Seven quantum particles joined as a tree with six leaves: bounds from springs

Seven distinguishable particles of mass 1, except that number 7 has mass 4, move in the three-dimensional continuum at zero total momentum. They are bonded along 17, 27, 37, 47, 57, 67, and H = Σpᵢ²/2mᵢ + Σ_bonds v(r), with ħ = 1. Bound the ground-state energy E for v = −1/r and v = r^(3/2).

Bounds are rounded outwards (lower ones down, upper ones up), and the constants in their formulas in the safe direction. Percentages come from the printed numbers.

If the kinetic energy is at least Σap², with each p conjugate to its bond, then E is at least the sum of the lowest levels e(a) of ap² + v. The naive split divides each particle's 1/2m equally among its bonds. Any springs kr²/2 on the bonds give a split that wastes nothing: if their ground state has ⟨r²⟩ = (3/2)D on a bond, then a = kD²/2 and p = Σₗ⟨rₗ·r⟩pₗ/⟨r²⟩ (optimized Hall–Post). In the tables D, a and e are rounded down in turn, and sums count each bond of a row. For k = 1 the normal modes' z = ω² solve (z − 1)⁵(2z − 5) = 0, and are 1, 1, 1, 1, 1, 2.50, so Σω = ΣD ≈ 6.581.
bonds | naive a | D | a
17, 27, 37, 47, 57, 67 | 1/2 + 1/48 = 25/48 | 1.096856 | 0.601546

For v = −1/r, scaling gives e(a) = −0.25/a. The best springs obey k ∝ 1/D^(3/2), solved by iteration (0.06 s) and rounded.
bond | naive e | e at k = 1 | tuned k | D | a | e
17 (×6) | −0.4800 | −0.41560 | 1 | 1.09685 | 0.60153 | −0.41561
Summing over bonds gives E ≥ −2.8800 (naive), −2.49360 (k = 1) and −2.49366 (tuned k). Parabolas α + 0.0504 kr²/2 that touch v lie above it, so envelope theory gives Σα + (3/2)Σω ≤ −3.3244 + 9.8718 × √0.0504, and E ≤ −1.1081. A Gaussian with variances sD has ⟨H⟩ ≤ 2.4680/s − 4.5710/√s, so E ≤ −2.1164 at s = 1.17. Write it as exp(−ρ²/4s). Any function of this hyperradius ρ sees at most −0.54845∇² − 18.571/ρ in 18 dimensions, the operator that reproduces those terms, so E ≤ −2.1758. On a tree, a product of two-body ground states has no cross terms, so E ≤ 6 e(5/8) ≤ −2.4000.
Thus −2.49360 ≤ E ≤ −2.4000. Relative to the best upper bound, the three splits fall short by 20%, 3.9% and 3.9%, and the envelope misses by 54%. As all bonds are alike, tuning the springs gains nothing.

For v = r^(3/2), scaling gives e(a) ≥ 2.70809 a^(3/7). The best springs obey k ∝ 1/D^(1/4), solved by iteration (0.06 s) and rounded.
bond | naive e | e at k = 1 | tuned k | D | a | e
17 (×6) | 2.047 | 2.17803 | 1 | 1.096856 | 0.601546 | 2.17803
Summing over bonds gives E ≥ 12.282 (naive), 13.06818 (k = 1) and 13.06818 (tuned k). Parabolas α + 1.38 kr²/2 that touch v lie above it, so envelope theory gives Σα + (3/2)Σω ≤ 1.927 + 9.872 × √1.38, and E ≤ 13.524. A Gaussian with variances sD has ⟨H⟩ ≤ 2.46793/s + 13.8269 s^(3/4), so E ≤ 13.0789 at s = 0.44. Functions of its hyperradius see at most −0.548429∇² + 1.59865 ρ^(3/2) in 18 dimensions, so E ≤ 13.0765. On a tree, a product of two-body ground states has no cross terms, so E ≤ 6 e(5/8) ≤ 13.2843, as e(1) ≤ 2.7081.
Thus 13.06818 ≤ E ≤ 13.0765. Relative to the best upper bound, the three splits fall short by 6.1%, 0.064% and 0.064%, and the envelope misses by 3.4%. As all bonds are alike, tuning the springs gains nothing.